An exotic atom with one p̄, one π⁻ and one μ⁻ around a charge 10

One p̄, one π⁻ and one μ⁻, with masses rounded to 9, 4/3 and 1, move in the continuum around a fixed point charge, with Coulomb forces alone: H = Σ (pᵢ²/(2mᵢ) − 10/rᵢ) + Σ 1/rᵢⱼ. Bound the lowest energy E.

Final and intermediate bounds are rounded outwards (lower ones down, upper ones up). Gaps come from the printed bounds.

1. No repulsion. The 1s orbitals have exponents 90, 40/3 and 10 and energies −450, −200/3 and −50, so E ≥ −450 − 200/3 − 50 = −1700/3 ≥ −566.67.

2. Pair projections. By Cauchy–Schwarz, 1/rᵢⱼ is at least 1/⟨rᵢⱼ⟩ times the projector on both being in 1s. For 1s exponents a and b, ⟨r⟩ = 3/(2a) + 3/(2b) − (3a² + 7ab + 3b²)/(2(a + b)³). With lengths in units of 1/10:
p̄π⁻: ⟨r⟩ = 3/18 + 3/(8/3) − (3·9² + 7·9·(4/3) + 3·(4/3)²)/(2·(31/3)³) ≤ 1.142, and 10/1.142 ≥ 8.756
p̄μ⁻: ⟨r⟩ = 3/18 + 3/2 − (3·9² + 7·9 + 3·1²)/(2·10³) ≤ 1.513, and 10/1.513 ≥ 6.609
π⁻μ⁻: ⟨r⟩ = 3/(8/3) + 3/2 − (3·(4/3)² + 7·(4/3) + 3·1²)/(2·(7/3)³) ≤ 1.930, and 10/1.930 ≥ 5.181
Leaving 1s costs at least 337.5 for p̄, 50 for π⁻ and 37.5 for μ⁻. The projectors commute, so it's enough to list the extra energy by how many of each species stay in 1s:
(1, 1, 1): 8.756 + 6.609 + 5.181 = 20.546
(1, 1, 0): 37.5 + 8.756 = 46.256
(1, 0, 1): 50 + 6.609 = 56.609
(0, 1, 1): 337.5 + 5.181 = 342.681
In all other cases the excitations alone cost more than the first row. The least is at (1, 1, 1), so E ≥ −1700/3 + 20.546 ≥ −546.13.

3. A trial state. The orbital e^(−ar) has ⟨p²⟩ = a² and ⟨1/r⟩ = a, and repels e^(−br) by ab(a² + 3ab + b²)/(a + b)³. Use e^(−90r) for p̄, e^(−12r) for π⁻ and e^(−8.6r) for μ⁻.
p̄: 90²/18 − 10·90 = −450
π⁻: 12²/(8/3) − 10·12 = −66
μ⁻: 8.6²/2 − 10·8.6 = −49.02
p̄π⁻: ⟨1/r⟩ = 90·12·(90² + 3·90·12 + 12²)/102³ ≤ 11.688
p̄μ⁻: ⟨1/r⟩ = 90·8.6·(90² + 3·90·8.6 + 8.6²)/98.6³ ≤ 8.475
π⁻μ⁻: ⟨1/r⟩ = 12·8.6·(12² + 3·12·8.6 + 8.6²)/20.6³ ≤ 6.229
E ≤ −450 − 66 − 49.02 + 11.688 + 8.475 + 6.229 ≤ −538.62.

Result: −546.13 ≤ E ≤ −538.62. The gap is 26.8% of the trial energy's rise above step 1, 28.05. The trial orbitals correspond to charges of about 10.0 for p̄, 9.00 for π⁻ and 8.60 for μ⁻. Each particle outside 1s adds at least 25.7 in step 2, where (1, 1, 0) is the cheapest of all cases, so their mean number in the ground state is at most 7.51/25.7 ≤ 0.30.

Second case. One p̄, one π⁻ and one μ⁻, with masses rounded to 9, 4/3 and 1, move in the continuum around a fixed point charge, with Coulomb forces alone: H = Σ (pᵢ²/(2mᵢ) − 12/rᵢ) + Σ 1/rᵢⱼ.

1. No repulsion. The 1s orbitals have exponents 108, 16 and 12 and energies −648, −96 and −72, so E ≥ −648 − 96 − 72 = −816.

2. Pair projections. With lengths in units of 1/12:
p̄π⁻: ⟨r⟩ = 3/18 + 3/(8/3) − (3·9² + 7·9·(4/3) + 3·(4/3)²)/(2·(31/3)³) ≤ 1.142, and 12/1.142 ≥ 10.507
p̄μ⁻: ⟨r⟩ = 3/18 + 3/2 − (3·9² + 7·9 + 3·1²)/(2·10³) ≤ 1.513, and 12/1.513 ≥ 7.931
π⁻μ⁻: ⟨r⟩ = 3/(8/3) + 3/2 − (3·(4/3)² + 7·(4/3) + 3·1²)/(2·(7/3)³) ≤ 1.930, and 12/1.930 ≥ 6.217
Leaving 1s costs at least 486 for p̄, 72 for π⁻ and 54 for μ⁻.
(1, 1, 1): 10.507 + 7.931 + 6.217 = 24.655
(1, 1, 0): 54 + 10.507 = 64.507
(1, 0, 1): 72 + 7.931 = 79.931
(0, 1, 1): 486 + 6.217 = 492.217
In all other cases the excitations alone cost more than the first row. The least is at (1, 1, 1), so E ≥ −816 + 24.655 ≥ −791.35.

3. A trial state. Use e^(−108r) for p̄, e^(−14.5r) for π⁻ and e^(−11r) for μ⁻.
p̄: 108²/18 − 12·108 = −648
π⁻: 14.5²/(8/3) − 12·14.5 ≤ −95.15
μ⁻: 11²/2 − 12·11 = −71.5
p̄π⁻: ⟨1/r⟩ = 108·14.5·(108² + 3·108·14.5 + 14.5²)/122.5³ ≤ 14.118
p̄μ⁻: ⟨1/r⟩ = 108·11·(108² + 3·108·11 + 11²)/119³ ≤ 10.821
π⁻μ⁻: ⟨1/r⟩ = 14.5·11·(14.5² + 3·14.5·11 + 11²)/25.5³ ≤ 7.790
E ≤ −648 − 95.15 − 71.5 + 14.118 + 10.821 + 7.790 ≤ −781.92.

Result: −791.35 ≤ E ≤ −781.92. The gap is 27.7% of the trial energy's rise above step 1, 34.08. The trial orbitals correspond to charges of about 12.0 for p̄, 10.9 for π⁻ and 11.0 for μ⁻. Each particle outside 1s adds at least 39.8 in step 2, where (1, 1, 0) is the cheapest of all cases, so their mean number in the ground state is at most 9.43/39.8 ≤ 0.24.

Third case. One p̄, one π⁻ and one μ⁻, with masses rounded to 9, 4/3 and 1, move in the continuum around a fixed point charge, with Coulomb forces alone: H = Σ (pᵢ²/(2mᵢ) − 30/rᵢ) + Σ 1/rᵢⱼ.

1. No repulsion. The 1s orbitals have exponents 270, 40 and 30 and energies −4050, −600 and −450, so E ≥ −4050 − 600 − 450 = −5100.

2. Pair projections. With lengths in units of 1/30:
p̄π⁻: ⟨r⟩ = 3/18 + 3/(8/3) − (3·9² + 7·9·(4/3) + 3·(4/3)²)/(2·(31/3)³) ≤ 1.142, and 30/1.142 ≥ 26.26
p̄μ⁻: ⟨r⟩ = 3/18 + 3/2 − (3·9² + 7·9 + 3·1²)/(2·10³) ≤ 1.513, and 30/1.513 ≥ 19.82
π⁻μ⁻: ⟨r⟩ = 3/(8/3) + 3/2 − (3·(4/3)² + 7·(4/3) + 3·1²)/(2·(7/3)³) ≤ 1.930, and 30/1.930 ≥ 15.54
Leaving 1s costs at least 3037.5 for p̄, 450 for π⁻ and 337.5 for μ⁻.
(1, 1, 1): 26.26 + 19.82 + 15.54 = 61.62
(1, 1, 0): 337.5 + 26.26 = 363.76
(1, 0, 1): 450 + 19.82 = 469.82
(0, 1, 1): 3037.5 + 15.54 = 3053.04
In all other cases the excitations alone cost more than the first row. The least is at (1, 1, 1), so E ≥ −5100 + 61.62 ≥ −5038.4.

3. A trial state. Use e^(−270r) for p̄, e^(−38r) for π⁻ and e^(−29r) for μ⁻.
p̄: 270²/18 − 30·270 = −4050
π⁻: 38²/(8/3) − 30·38 = −598.5
μ⁻: 29²/2 − 30·29 = −449.5
p̄π⁻: ⟨1/r⟩ = 270·38·(270² + 3·270·38 + 38²)/308³ ≤ 36.92
p̄μ⁻: ⟨1/r⟩ = 270·29·(270² + 3·270·29 + 29²)/299³ ≤ 28.49
π⁻μ⁻: ⟨1/r⟩ = 38·29·(38² + 3·38·29 + 29²)/67³ ≤ 20.49
E ≤ −4050 − 598.5 − 449.5 + 36.92 + 28.49 + 20.49 = −5012.1.

Result: −5038.4 ≤ E ≤ −5012.1. The gap is 29.9% of the trial energy's rise above step 1, 87.9. The trial orbitals correspond to charges of about 30.0 for p̄, 28.5 for π⁻ and 29.0 for μ⁻. Each particle outside 1s adds at least 302 in step 2, where (1, 1, 0) is the cheapest of all cases, so their mean number in the ground state is at most 26.3/302 ≤ 0.088.